Barta bounds for the odd (0,1) level of charges 5 and 3 in a plane at R = 1

An electron in ℝ² has H = −½Δ − 5/r_A − 3/r_B in atomic units, with A and B fixed 1 apart. With ξ = r_A+r_B and η = r_B−r_A, the odd (0,1) state is y f(ξ)g(η), y being the coordinate across the axis, where f has no node and g has one node. We enclose its energy E without any integral.

Bounds are rounded outwards (lower ones down, upper ones up). Gaps come from the printed bounds.

For E = −2p², 2r_Ar_B(H−E) acts on fg as the sum of
X = −(ξ²−1)∂² − 3ξ∂ + p²(ξ²−1) − 8ξ and Y = −(1−η²)∂² + 3η∂ + p²(1−η²) − 2η.
X's lowest eigenvalue α and Y's second β grow with p and cancel at this level, so α + β ≥ 0 at some p proves E ≥ −2p². Barta's inequality, applied between the nodes, keeps them within the ranges of Xf/f and Yg/g for trial functions with the right numbers of nodes. These ratios have poles unless Xf and Yg vanish at the nodes.

From below, take p = 1.675, t = (ξ−1)/(ξ+1) in [0,1), and f = (ξ+1)^(0.89) e^(−1.675ξ)h(t). Then Xf/f has the term (3.35×2.39 − 8)ξ ≥ 0.0065, and the rest is −4.3165 − 1.2371t − [t(1−t)²h″ + (1.5 − 6.92t − 1.28t²)h′]/h. Put h = exp(∫v dt) with v = 0.17. That makes the rest
−4.5715 − 0.0896t + 0.2754t² − 0.0289t³,
whose turning and end values are −4.5715 at t = 0, −4.5789 at 0.17 and −4.4146 at 1. Adding the ξ term's 0.0065, α ≥ −4.573.
Put g = (η−0.31)exp(∫v dη) with v = ℓ + (η−0.31)(0.44 − 0.05η), where ℓ ≈ 0.5144 has the least degree that makes Yg vanish at 0.31. Then Yg/g = 2.8056 − 2η − 2.8056η² − (1−η²)(0.5984 + 0.2444η + 0.1697η² − 0.0456η³ + 0.0025η⁴) + 3η(0.3780 + 0.4555η − 0.05η²) − (−2.4390 − 1.1289η − 0.88η² + 0.1η³), the last bracket coming from differentiating the factor (η−0.31). That is
4.6462 + 0.0186η − 0.1304η² + 0.0399η³ + 0.1672η⁴ − 0.0456η⁵ + 0.0025η⁶,
whose turning and end values are 4.6725 at η = −1, 4.6032 at −0.67, 4.6468 at 0.07, 4.6367 at 0.54 and 4.6984 at 1. So β ≥ 4.603, α + β ≥ 0.03, and E ≥ −2(1.675)² ≥ −5.612. Here and below, coefficients are shown rounded, but each step and value uses the exact ones.

From above, take p = 1.655, and f = (ξ+1)^(0.91) e^(−1.655ξ)h(t). Then Xf/f has the term (3.31×2.41 − 8)ξ ≤ −0.0229, and the rest is −4.3771 − 1.2831t − [t(1−t)²h″ + (1.5 − 6.8t − 1.32t²)h′]/h. Put h = exp(∫v dt) with v = 0.16. That makes the rest
−4.6171 − 0.2207t + 0.2624t² − 0.0256t³,
whose turning and end values are −4.6171 at t = 0, −4.6656 at 0.45 and −4.6010 at 1. Adding the ξ term's −0.0229, α ≤ −4.623.
Put g = (η−0.3)exp(∫v dη) with v = ℓ + (η−0.3)(0.43 − 0.03η), where ℓ ≈ 0.4945 has the least degree that makes Yg vanish at 0.3. Then Yg/g = 2.7390 − 2η − 2.7390η² − (1−η²)(0.5726 + 0.2609η + 0.1708η² − 0.0263η³ + 0.0009η⁴) + 3η(0.3655 + 0.439η − 0.03η²) − (−2.4367 − 1.0490η − 0.86η² + 0.06η³)
= 4.6031 − 0.1154η − 0.1602η² + 0.1373η³ + 0.1699η⁴ − 0.0263η⁵ + 0.0009η⁶,
whose turning and end values are 4.6182 at η = −1, 4.6011 at −0.80, 4.6211 at −0.30, 4.5254 at 0.63 and 4.6092 at 1. So β ≤ 4.622, α + β ≤ −0.001, and E ≤ −2(1.655)² ≤ −5.478.

At p = 1.675, α's floor −4.573 becomes −5.55 without the coefficient 0.17. At p = 1.675, β's floor 4.603 becomes 4.17 with the node 0.31 at 0.26, 4.34 with the node 0.31 at 0.36, 2.94 without the coefficient 0.44 and 4.47 without the coefficient −0.05. Without (ξ+1)^(0.89), Xf/f would fall like −2.975ξ and give no bound.

Tuning p, the nodes and the polynomials in the two exponents, of the listed degrees in t and η, gives these bounds on E. It starts from a fit to the finite-difference results below. The slack is how far the floors lie under α and β at the true p.
degrees | lower | upper | gap/(−E) | slack under α, β | time
0, 1 | −8.08 | −4.47 | 65% | 1, 1 | 30 ms
0, 2 | −6.33 | −5.25 | 19% | 1, 0.09 | 50 ms
1, 3 | −5.570 | −5.505 | 1.2% | 0.004, 0.01 | 60 ms
1, 4 | −5.562 | −5.524 | 0.68% | 0.004, 0.003 | 60 ms
2, 5 | −5.5560 | −5.5549 | 0.020% | 0.0004, 0.0004 | 50 ms
3, 7 | −5.555253 | −5.555228 | 0.00045% | 3×10⁻⁶, 4×10⁻⁶ | 80 ms
4, 9 | −5.55524673 | −5.55524616 | 1.0×10⁻⁵% | <10⁻⁶, <10⁻⁶ | 0.1 s

Finite differences, uncertified, give E ≈ −5.55525 and α = −β ≈ −4.615, with g vanishing at η ≈ 0.306.